He₂³⁺ along a magnetic field of 1.2e9 T

Nuclei of charges 2 and 2 are fixed on the z axis at −0.035 and 0.035, at distances r₁ and r₂ from the electron. In atomic units the nonrelativistic electron has H = ½(p + A)² − 2500 − 2/r₁ − 2/r₂, with A = 2500(−y, x, 0), so B = 5000, and the lowest Landau level is at 0. In the 3D continuum, enclose E, the lowest level with L_z = 0.

Bounds, including those on constants and percentages, are rounded outwards (lower ones down, upper ones up), as are the least and greatest depths. Gaps and percentages come from the printed numbers.

A share 0.078 of p²/2 holds the united charge's level n = 1 at −8/0.078, and lowers the Landau level by 2500(1 − √0.922) ≈ 99.5, so E ≥ −203.

The Landau level n costs 5000n. Let Vₙ(z) be the attraction's element between levels 0 and n. A unit charge at the origin has V₀ = 50·g, with ζ = 50·|z| and g = √π exp(ζ²) erfc ζ. That peaks at √(2500π) ≤ 88.7, where (Vₙ/V₀)² = 1/4, 9/64 and 25/256 for n = 1, 2, 3, and falls as 1/|z| − 0.0002/|z|³. On n ≥ 1, a computed matrix norm gives 1/r ≤ 1.61n√B, so the attraction uses at most 4·1.61/√5000 ≤ 0.092 of those levels' cost. Completing the square on them puts E between the lowest levels of the 1D wells V₀ (of all the nuclei) and
  W = V₀ + Y/0.908,  Y = Σ Vₙχₙ over all n ≥ 1.
Freezing z gives χₙ = Vₙ/(5000n), and Schur's test allows the smoothed χₙ = (5000n + ½p_z²)⁻¹Vₙ. The table's Y is summed from unrounded Vₙ.
z | axial attraction | V₀ | V₁ | V₂ | frozen Y | smoothed Y
0 | 114 | 101 | 9.88 | 2.2 | 0.020 | 0.032
0.035 | ∞ | 205 | 89.6 | 67 | 2.8 | 1.4
0.04 | 427 | 162 | 52.6 | 32 | 0.73 | 0.60
0.045 | 225 | 133 | 32.5 | 17 | 0.25 | 0.27
0.055 | 122 | 97.5 | 14.2 | 5.0 | 0.043 | 0.061
0.075 | 68.2 | 63.2 | 3.98 | 0.74 | 0.0032 | 0.0050
0.135 | 31.8 | 31.3 | 0.436 | 0.020 | 3.8e-5 | 4.3e-5
0.435 | 9.26 | 9.25 | 0.0100 | 3.3e-5 | 2.0e-8 | 2.0e-8

A well of given area binds most as a delta function. With V₀ ≤ min(88.7, 1/distance) per unit charge, V₀'s part above 89 has area at most 8 ln(354.8/89), and the frozen term adds 0.096, making 11.16 at most. So E ≥ −89 − 11.16²/2 ≥ −152.

The nodes of u″ = −q²u, q² = 2(depth + ε), count the levels below ε. Take ε = −88.4 with the frozen W's greatest depth in each step, and ε = −62.3 with V₀'s least. Start from u′(0) = 0, by symmetry, and carry q and u′/u unrounded.
z | greatest | q | final u′/u | least | q | final u′/u
0 to 0.016 | 116 | 7.43 | −0.887 | 101 | 8.80 | −1.25
0.016 to 0.024 | 138 | 9.96 | −1.69 | 114 | 10.2 | −2.10
0.024 to 0.031 | 174 | 13.1 | −2.93 | 136 | 12.1 | −3.18
0.031 to 0.036 | 208 | 15.5 | −4.19 | 172 | 14.8 | −4.35
0.036 to 0.041 | 198 | 14.8 | −5.40 | 155 | 13.6 | −5.39
0.041 to 0.048 | 157 | 11.7 | −6.62 | 120 | 10.7 | −6.44
0.048 to 0.057 | 121 | 8.07 | −7.66 | 92.3 | 7.75 | −7.42
0.057 to 0.07 | 92.6 | 2.90 | −8.63 | 69.1 | 3.69 | −8.40
0.07 to 0.09 | 69.3 | 6.18i | −9.50 | 50 | 4.96i | −9.51
0.09 to 0.13 | 50.2 | 8.74i | −10.3 | 32.5 | 7.72i | −11.4
Beyond 0.13 the depths 32.7 and 0 add a node if u′/u < −10.6 and −11.2. With 0 and 1 nodes in z > 0, −88.4 ≤ E ≤ −62.3.

With fine steps, and χ₁ to χ_N smoothed and used in the trial f(z)(|0⟩ + Σχₙ|n⟩):
N | lower | upper | gap/binding | seconds
0 | −75.16 | −74.89 | 0.36% | 0.5
1 | −75.112 | −75.020 | 0.12% | 0.5
3 | −75.101 | −75.052 | 0.065% | 0.5
10 | −75.097 | −75.064 | 0.044% | 0.5
40 | −75.096 | −75.066 | 0.040% | 0.5
Relative gaps use the electron's binding energy at the best upper bound, 75.066, or about 2040 eV. The adiabatic approximation, which keeps V₀ alone, has its level between −74.900 and −74.895. So the fine steps account for a gap of at most 0.0067%, and that approximation misses between 0.22% and 0.27% of the binding. The binding energy is overstated 2.7 times by the shared kinetic energy and 2.0 times by the delta-well inequality.

The adiabatic state has ⟨V₀⟩ ≈ 97.0 and √⟨z²⟩ ≈ 0.0798 (uncertified), and rms distance from the axis √(2/5000) ≈ 0.0200.

At spacing R the nuclei repel with 4/R:
R | E from | to | total from | to
0.0175 | −85.58 | −85.51 | 142.99 | 143.07
0.035 | −82.58 | −82.53 | 31.70 | 31.76
0.0525 | −78.90 | −78.86 | −2.71 | −2.66
0.07 | −75.10 | −75.06 | −17.96 | −17.91
0.105 | −68.03 | −68.00 | −29.94 | −29.90
0.14 | −62.09 | −62.06 | −33.52 | −33.48
0.28 | −47.44 | −47.42 | −33.16 | −33.13
So the total has a local minimum between R = 0.105 and 0.28. A lone He⁺ with L_z = 0 has its lowest level between −32.67 and −32.65, so at R = 0.14 the ion lies at least 0.81 below that and a distant bare nucleus.